19 strictly correlated electrons in a Gaussian dot

In the continuous plane, 19 electrons have a density ρ ∝ exp(−r²). Pairs at distance d repel with w = 1/d. V is the least mean repulsion of any plan, a joint distribution of the 19 positions with density ρ.

Bounds on V and on integrals are rounded outwards (lower ones down, upper ones up), and percentages come from the printed numbers unless stated otherwise. The tangent's constant term is rounded down.

For a closed-form bound, project each position stereographically to a unit vector X in three dimensions, with r = 0.68 on the equator. Then 1/d = cc′/|X − X′| for c² = 1.36/(0.4624 + r²). By its tangent in |X − X′|² near 1.45², 1/|X − X′| is at least 0.7064 + 0.328 X·X′. The pair sums are squares of Σc and ΣcX less self-terms, and a mean square is at least the squared mean. With ∫ρc ≥ 20.96, ∫ρc² ≤ 24.96 and |∫ρcX| ≥ 0.52, this gives V ≥ ½[0.7064(20.96² − 24.96) + 0.328(0.52² − 24.96)] ≥ 142.

Upper bounds. The mean number N(r) within r is 1, 2, … at r = 0.233, 0.334, 0.415, 0.486, 0.553, 0.616, 0.678, 0.739, 0.801, 0.864, 0.930, 0.999, 1.07, 1.16, 1.25, 1.36, 1.50, 1.72. Cut ρ into 1900 thin annuli of equal weight, deal them into 100 equally likely configurations, optimize each one's angles and rotate it at random. Placing electrons at N(r) = t, 1 + t, 2 + t, … for 0 < t < 1 gives V ≤ 166.160, the zigzag t, 2 − t, 2 + t, 4 − t, 4 + t, … gives 165.929, and annealing the deal gives 165.794 (11 s).

Lower bounds. Suppose w ≥ g = u(r) + u(r′) + Σ_{l≤L} K_l(r, r′) cos lθ at all radii and mutual angles θ, where each kernel K_l is positive semidefinite. Summed over all pairs and self-pairs, its term is a sum of squared multipole moments, which average at least those of ρ (zero for l > 0). So V ≥ 18∫ρu + ½∬ρρK₀ − ½Σ∫ρK_l(r, r). A semidefinite program finds g in 20 radial splines, and interval arithmetic checks it everywhere, lowering it slightly where needed. Gaps to the best plan are relative to its repulsion:
L | unknowns | V ≥ | gap | time | g at r = r′ = 0.83
0 | 210 | 112.420 | 32% | 5 s | 0.602
1 | 420 | 144.337 | 13% | 8 s | 0.850 + 0.372 cos θ
2 | 630 | 156.554 | 5.6% | 8 s | 0.996 + 0.585 cos θ + 0.192 cos 2θ
3 | 840 | 161.852 | 2.4% | 11 s | 1.093 + 0.729 cos θ + 0.307 cos 2θ + 0.105 cos 3θ
4 | 1050 | 164.195 | 0.96% | 12 s | 1.163 + 0.840 cos θ + 0.396 cos 2θ + 0.177 cos 3θ + 0.060 cos 4θ
6 | 1470 | 165.550 | 0.15% | 17 s | 1.240 + 0.968 cos θ + 0.502 cos 2θ + 0.263 cos 3θ + 0.128 cos 4θ + 0.053 cos 5θ + 0.016 cos 6θ
8 | 1890 | 165.650 | 0.087% | 26 s | 1.261 + 1.002 cos θ + 0.532 cos 2θ + 0.288 cos 3θ + 0.149 cos 4θ + 0.070 cos 5θ + 0.028 cos 6θ + 0.008 cos 7θ + 0.001 cos 8θ
12 | 2730 | 165.655 | 0.084% | 41 s | 1.259 + 1.000 cos θ + 0.530 cos 2θ + 0.287 cos 3θ + 0.148 cos 4θ + 0.069 cos 5θ + 0.027 cos 6θ + 0.008 cos 7θ + 0.001 cos 8θ + 0.001 cos 9θ + 0.001 cos 10θ + 0.001 cos 11θ
Terms of g under 0.0005 in size are left out.

So 165.655 ≤ V ≤ 165.794. What follows is uncertified. In the best plan, multipole fluctuations account for 6% of the unrounded gap (l = 1), 4% (l = 2), 5% (l = 3), 4% (l = 4) and 2% (l = 5). The rest is any other l, w − g on the plan's pairs, and discretization.

The bound's derivative approximates the Kantorovich potential v = δV/δρ; a trap −v would balance the repulsion. The last three columns are averages over the best plan, for an electron at r and for the count within r:
r | N(r) | ρ | v − v(2.1) | r² × outward force | distance to nearest neighbour | count's variance
0.1 | 0.19 | 6.0 | 17.4 | 0.02 | 0.42 | 0.2
0.18 | 0.61 | 5.9 | 17.1 | 0.15 | 0.43 | 0.2
0.38 | 2.55 | 5.2 | 15.8 | 1.27 | 0.43 | 0.4
0.52 | 4.50 | 4.6 | 14.4 | 3.04 | 0.45 | 0.5
0.65 | 6.55 | 4.0 | 12.8 | 5.15 | 0.48 | 0.4
0.77 | 8.50 | 3.3 | 11.3 | 7.57 | 0.50 | 0.6
0.9 | 10.55 | 2.7 | 9.69 | 10.18 | 0.54 | 0.3
1 | 12.01 | 2.2 | 8.46 | 12.00 | 0.56 | 0.3
1.2 | 14.50 | 1.4 | 6.19 | 15.06 | 0.67 | 0.7
1.4 | 16.32 | 0.85 | 4.28 | 16.97 | 0.76 | 0.5
1.9 | 18.49 | 0.16 | 0.931 | 18.48 | 1.1 | 0.2
2.1 | 18.77 | 0.074 | 0 | 18.63 | 1.2 | 0.2

How closely the rounded series for g follow w at r = r′ = 0.83 (rounded and not yet lowered, they can slightly exceed it):
θ | w | L = 1 | L = 2 | L = 4 | L = 12
15° | 4.615 | 1.209 | 1.727 | 2.472 | 2.974
30° | 2.328 | 1.172 | 1.599 | 2.058 | 2.223
45° | 1.574 | 1.113 | 1.410 | 1.572 | 1.573
60° | 1.205 | 1.036 | 1.193 | 1.178 | 1.197
75° | 0.990 | 0.946 | 0.981 | 0.942 | 0.990
90° | 0.852 | 0.850 | 0.804 | 0.827 | 0.850
105° | 0.759 | 0.754 | 0.678 | 0.758 | 0.759
120° | 0.696 | 0.664 | 0.608 | 0.692 | 0.695
150° | 0.624 | 0.528 | 0.585 | 0.604 | 0.623
180° | 0.602 | 0.478 | 0.603 | 0.602 | 0.600

Each program's dual is a relaxed pair distribution. In any plan 19 + 2⟨Σ_{i<j} cos lθ⟩ is a mean square, but these distributions need to keep it nonnegative only for l ≤ L:
l | L = 1 | L = 2 | L = 4 | L = 12 | plan
1 | 0.1 | 0.2 | 0.1 | 0.2 | 0.3
2 | −314 | 0.3 | 0.7 | 0.3 | 0.5
3 | 71 | −300 | 2.7 | 3 | 4
4 | 334 | 87 | 2.1 | 4 | 2.2
5 | −63 | 45 | −237 | 1.0 | 0.9
6 | −266 | 293 | 111 | 21 | 23